A spin-8 Bose gas with collision energies 2, 7, 7, 6, 0, 8, 4, 0, 7: bounds for all particle numbers

N bosons of spin f = 8 share one spatial mode, so each has 17 states. With n_F the number of pairs of total spin F = 0, 2, 4, 6, 8, 10, 12, 14, 16,
H = 2 n₀ + 7 n₂ + 7 n₄ + 6 n₆ + 8 n₁₀ + 4 n₁₂ + 7 n₁₆.
Bound the ground-state energy E_N for every N, and the energy per pair e = lim 2E_N/N².

Bounds are rounded outwards (lower ones down, upper ones up), and the certificate's constant and x_F terms down. Gaps and percentages come from the printed numbers, and pair fractions are rounded to sum to 1.

The energy per pair is linear in the fractions x_F of pairs with each F, and any condensate bounds it from above. In one Zeeman state the x_F are squared Clebsch–Gordan coefficients, and the energies are about 7 for |8⟩, 3.613 for |7⟩, 4.198 for |6⟩, 5.361 for |5⟩, 3.940 for |4⟩, 4.615 for |3⟩, 4.935 for |2⟩, 5.052 for |1⟩ and 4.792 for |0⟩. The lowest has x = (0, 0, 0, 0, 0, 0, 0, 15/31, 16/31). Among all superpositions of two Zeeman states, the following have the two lowest interior minima. The state √p |7⟩ + √(1 − p) |−1⟩ has at most (112/31) p² + 5.0524 (1 − p)² + 3.8979 p(1 − p), which is at most 3.033 at p = 0.651. The state √p |6⟩ + √(1 − p) |1⟩ has at most 4.1978 p² + 5.0524 (1 − p)² + 3.0378 p(1 − p), which is at most 3.043 at p = 0.569. Varying all 17 amplitudes gives e ≤ 2.931, with x ≈ (0.0001, 0.0712, 0.0176, 0.0219, 0.2829, 0.0590, 0.1615, 0.2344, 0.1514).

For k = 1, …, 16, the rank-k multipole's square, N + 2 Σ R_k(F) n_F with the 6j symbol R_k(F) = 17{8 8 F; 8 8 k}, isn't negative. So G_k = Σ R_k(F) x_F ≥ −1/(N − 1), which tends to 0. Minimizing over the x_F under such conditions bounds e from below. Start from e ≥ 0 at x₈ = 1, and each time impose the violated one that gains most. Only the closest runners-up are named, and bounds come from the unrounded minima.
1. G₄ = (8892 x₀ + 5421 x₂ − 217 x₄ − 3759 x₆ − 2466 x₈ + 1885 x₁₀ + 3081 x₁₂ − 2535 x₁₄ + 2704 x₁₆)/8892 is −0.277 there. Imposing G₄ ≥ 0 gives e ≥ 0.434, at x₀ = 137/631 and x₈ = 494/631. In its place, G₂ (which was −0.13) would give 0.232, G₁ (which was −0.50) would give no gain and G₅ (which was −0.14) would give no gain.
2. G₁₅ ≈ −x₀ − 0.1754 x₂ + 0.4561 x₄ + 0.3371 x₆ + 0.0952 x₈ + 0.0121 x₁₀ + 0.0006 x₁₂ + 1×10⁻⁵ x₁₄ + 3×10⁻⁸ x₁₆ is −0.143 there. Imposing G₁₅ ≥ 0 gives e ≥ 1.413, at x₀ ≈ 0.059, x₈ ≈ 0.617 and x₁₂ ≈ 0.324. In its place, G₁₁ (which was −0.47) would give 1.321, G₅ (which was −0.32) would give 1.141 and G₁ (which was −0.61) would give 0.441.
3. G₇ = (−511290 x₀ − 27807 x₂ + 214705 x₄ − 106035 x₆ − 79875 x₈ + 162565 x₁₀ − 159159 x₁₂ + 200265 x₁₄ + 16900 x₁₆)/511290 is −0.256 there. Imposing G₇ ≥ 0 gives e ≥ 1.715, at x₀ ≈ 0.014, x₈ ≈ 0.139, x₁₂ ≈ 0.422 and x₁₄ ≈ 0.425. In its place, G₂ (which was −0.18) would give 1.692.
4. G₃ = (−1596 x₀ − 1211 x₂ − 469 x₄ + 301 x₆ + 714 x₈ + 505 x₁₀ − 231 x₁₂ − 735 x₁₄ + 784 x₁₆)/1596 is −0.21 there. Imposing G₃ ≥ 0 gives e ≥ 2.270, at x₀ ≈ 0.023, x₈ ≈ 0.244, x₁₂ ≈ 0.224, x₁₄ ≈ 0.319 and x₁₆ ≈ 0.190. In its place, G₂ (which was −0.29) would give 2.047.
5. G₁₁ = (−78660 x₀ + 38985 x₂ − 29325 x₄ + 25845 x₆ − 25074 x₈ + 19861 x₁₀ + 17561 x₁₂ + 1721 x₁₄ + 16 x₁₆)/78660 is −0.044 there. Imposing G₁₁ ≥ 0 gives e ≥ 2.346, at x₈ ≈ 0.232, x₁₀ ≈ 0.005, x₁₂ ≈ 0.294, x₁₄ ≈ 0.308 and x₁₆ ≈ 0.161. In its place, G₂ (which was −0.044) would give 2.313.
6. G₂ = (2280 x₀ + 1999 x₂ + 1390 x₄ + 565 x₆ − 300 x₈ − 965 x₁₀ − 1126 x₁₂ − 415 x₁₄ + 1600 x₁₆)/2280 is −0.121 there. Imposing G₂ ≥ 0 gives e ≥ 2.514, at x₂ ≈ 0.075, x₆ ≈ 0.014, x₈ ≈ 0.284, x₁₂ ≈ 0.194, x₁₄ ≈ 0.271 and x₁₆ ≈ 0.162.
7. G₁₂ ≈ x₀ − 0.4939 x₂ + 0.3465 x₄ − 0.2138 x₆ − 0.008 x₈ + 0.343 x₁₀ + 0.0961 x₁₂ + 0.0055 x₁₄ + 4×10⁻⁵ x₁₆ is −0.022 there. Imposing G₁₂ ≥ 0 gives e ≥ 2.581, at x₂ ≈ 0.036, x₆ ≈ 0.004, x₈ ≈ 0.221, x₁₂ ≈ 0.196, x₁₄ ≈ 0.326 and x₁₆ ≈ 0.217.
All 16 now hold. As Σ x_F = 1,
2 x₀ + 7 x₂ + 7 x₄ + 6 x₆ + 8 x₁₀ + 4 x₁₂ + 7 x₁₆ ≥ 2.5816 + 1.9438 G₄ + 3.8555 G₃ + 10.606 G₁₁ + 2.7517 G₂ + 3.0584 G₁₂ + 6.126 x₀ + 6.8155 x₄ + 1.2242 x₁₀,
so for every N, 2.5816 N(N − 1) − 22.2154 N ≤ 2E_N ≤ 2.931 N(N − 1). This certificate is rounded.

Unrounded, the best condensate has, for k ≤ 8, G₁ ≈ 0.0010, G₂ ≈ 0.00031, G₃ ≈ 0.033, G₄ ≈ 0.0030, G₅ ≈ 0.0053, G₆ ≈ 0.16, G₇ ≈ 0.020, G₈ ≈ 0.0041. With its energy rounded up to 2.931, the excess of 0.3494 over 2.5816 comes from the certificate's terms (multiplier times value in the unrounded state), led by 3.8555·0.0331 for G₃ (37%), 6.8155·0.0176 for x₄ (34%), 1.2242·0.0590 for x₁₀ (21%) and 10.606·0.00172 for G₁₁ (5%).

Any q of the bosons have at least the q-particle ground energy, so that energy per pair also bounds e. It can be taken for the plain H, or after subtracting the best multiples of the G_k.
q | levels | e ≥, plain | e ≥, with G_k | gap | time
2 | 9 | 0.000 | 2.581 | 23% | 5 ms
3 | 41 | 0.000 | 2.581 | 23% | 0.2 s
4 | 177 | 1.458 | 2.586 | 23% | 2 s
Gaps are shares of 677/153 − 2.931, the gain over the mean pair energy. So 2.586 ≤ e ≤ 2.931, with the lower bound from the row q = 4, whose own certificate isn't printed. With the energy capped at that upper bound, the linear program proves that the optimal condensate has x₀ ≤ 0.030 and a spin per boson, √(72 G₁), of at most 5.80.

At finite N, the bounds on E_N are:
N | ≥ (same certificate) | ≥ (linear program at this N) | ≤ (diagonalization) | ≤ (condensate)
4 | −29.0 | 0.0 | 8.8 | 17.6
5 | −29.8 | 0.4 | 17.9 | 29.4
6 | −28.0 | 1.9 | 27.2 | 44.0
8 | −16.6 | 14.0 | 62.9 | 82.1